Quantum Max Cut on a polyhedron of 7 triangles and 3 pentagons, with weights

On 10 qubits, hᵢⱼ = (1 − SWAPᵢⱼ)/2 projects on a singlet. Bound the top eigenvalue λ of Σ w hᵢⱼ over the 18 edges:
w = 3 on 1–9, 6–7
w = 2 on 1–5, 2–3, 2–4, 3–4, 3–8, 5–6, 7–8, 7–9, 8–9, 8–10
w = 1 on 1–2, 2–5, 4–5, 4–6, 7–10, 9–10

Bounds are rounded outwards (lower ones down, upper ones up). Percentages come from the printed bounds, and the share of λ that the matching achieves is rounded down.

Any state's score bounds λ from below. A maximum cut, {1,2,4,6,8,10} | {3,5,7,9}, misses 1–2, 2–4, 4–6, 7–9, 8–10, and scores 24/2 as a product state. Singlets on the matching 1–9, 2–5, 3–4, 6–7, 8–10 leave 1/4 on the other edges, and score 11 + 21/4 = 16.25.

From above, a star of d edges has Σh ≤ (d+1)/2, so the positive parts of 2⟨h⟩ − 1 form a fractional matching. Its dual, yᵢ + yⱼ ≥ w with y = 2 on {1,6,8} and 1 on {2,3,4,7,9} (0 elsewhere), gives λ ≤ (32 + 11)/2 = 21.5.

Squares of Hermitian operators are nonnegative, and expand by h² = h and {hᵢⱼ, hᵢₖ} = (hᵢⱼ + hᵢₖ − hⱼₖ)/2. Images are under (1 6)(2 4)(7 9).
  (4 − h₁,₂ − 2h₁,₅ − 3h₁,₉)² = 16 − 4.5h₁,₂ − 8h₁,₅ − 10.5h₁,₉ − h₂,₅ − 1.5h₂,₉ − 3h₅,₉, weight 50, 2 images
  (2 − (h₂,₃ + h₃,₄ + h₃,₈))² = 4 − 2(h₂,₃ + h₃,₄ + h₃,₈) − 0.5(h₂,₄ + h₂,₈ + h₄,₈), weight 50
  (9 − 3(h₁,₅ + h₅,₆) − 5(h₂,₅ + h₄,₅))² = 81 − 25.5(h₁,₅ + h₅,₆) − 37.5(h₂,₅ + h₄,₅) − 7.5(h₁,₂ + h₁,₄ + h₂,₆ + h₄,₆) − 4.5h₁,₆ − 12.5h₂,₄, weight 6
  (10 − 5h₃,₈ − 3(h₇,₈ + h₈,₉) − 6h₈,₁₀)² = 100 − 45h₃,₈ − 30(h₇,₈ + h₈,₉) − 51h₈,₁₀ − 7.5(h₃,₇ + h₃,₉) − 15h₃,₁₀ − 4.5h₇,₉ − 9(h₇,₁₀ + h₉,₁₀), weight 10
  (8 − 5h₁,₉ − 4h₇,₉ − 3h₈,₉ − 2h₉,₁₀)² = 64 − 32.5h₁,₉ − 28h₇,₉ − 22.5h₈,₉ − 16h₉,₁₀ − 10h₁,₇ − 7.5h₁,₈ − 5h₁,₁₀ − 6h₇,₈ − 4h₇,₁₀ − 3h₈,₁₀, weight 9, 2 images
  (3 − 2(h₂,₃ + h₂,₄ + h₃,₄))² = 9 − 6(h₂,₃ + h₂,₄ + h₃,₄), weight 75
The weighted sum is ≥ 0, with constant 2×50×16 + 50×4 + 6×81 + 10×100 + 2×9×64 + 75×9 = 5113. Dropping non-edges, each coefficient of −h should reach 275w:
  1–2, 4–6: 50×4.5 + 6×7.5 = 270, short by 5 each
  1–5, 5–6: 50×8 + 6×25.5 = 553
  1–9, 6–7: 50×10.5 + 9×32.5 = 817.5, short by 7.5 each
  2–3, 3–4: 50×2 + 75×6 = 550
  2–4: 50×0.5 + 6×12.5 + 75×6 = 550
  2–5, 4–5: 50×1 + 6×37.5 = 275
  3–8: 50×2 + 10×45 = 550
  7–8, 8–9: 10×30 + 9×6 + 9×22.5 = 556.5
  7–9: 10×4.5 + 2×9×28 = 549, short by 1
  7–10, 9–10: 10×9 + 9×4 + 9×16 = 270, short by 5 each
  8–10: 10×51 + 2×9×3 = 564
Since h ≤ 1, λ ≤ (5113 + 36)/275 < 18.7237.

Diagonalization certifies 17.20075 ≤ λ ≤ 17.20076. Measured from the lower end, the stars are 25% off and these squares 8.9%. At level k of a hierarchy, a semidefinite program finds the best sum of squares of degree-k polynomials in Paulis or swaps:
  Pauli level 1 (27 moments): λ ≤ 22.3927, 30% off
  swap level 1 (357 moments): λ ≤ 17.5764, 2.2% off
  Pauli level 2 (357 moments, 0.2 s): λ ≤ 17.3033, 0.60% off
  swap level 1 plus products of two edges (1561 moments, 3 s): λ ≤ 17.20076, <0.001% off

Uncertified ⟨h⟩ at swap level 1 (in brackets, the top eigenstate), for one edge of each symmetry class: 0.36 (0.24) on 1–2, 0.51 (0.41) on 1–5, 0.84 (0.93) on 1–9, 0.56 (0.70) on 2–3, 0.37 (0.03) on 2–4, 0.54 (0.68) on 2–5, 0.65 (0.50) on 3–8, 0.39 (0.36) on 7–8, 0.46 (0.36) on 7–9, 0.27 (0.19) on 7–10, 0.71 (0.88) on 8–10. The relaxation puts 12.114 on the 36 pairs within {1…9}, where a total spin ≥ 1/2 allows (9 − 1)(9 + 3)/8 = 12. That constraint alone gives 17.5518, closing 7% of the gap. Summed before rounding, the relaxation puts 3.158 on 1–5, 1–9, 5–6, 6–7, 7–9 (unweighted), whose top eigenvalue is ≈ 3.118. That constraint alone gives 17.5644, closing 3% of the gap.

Total spin 5 scores 0. For each lower total spin S, the top eigenvalue, and its bound from swap level 1 with ⟨hS²⟩ = S(S+1)⟨h⟩ imposed:
  S = 4, irrep [9,1], dimension 10 − 1 = 9: x/2 ≈ 5.834, where x³ − 24x² + 178x − 398 = 0; bound 5.982
  S = 3, irrep [8,2], dimension 45 − 10 = 35: 10.654; bound 11.195
  S = 2, irrep [7,3], dimension 120 − 45 = 75: 14.562; bound 15.009
  S = 1, irrep [6,4], dimension 210 − 120 = 90: 16.877; bound 17.154
  S = 0, irrep [5,5], dimension 252 − 210 = 42: 17.201; bound 17.519
Only S = 0 has a bound reaching λ.

By the printed squares alone, the matching achieves 16.25/18.7237 ≥ 86.7% of λ.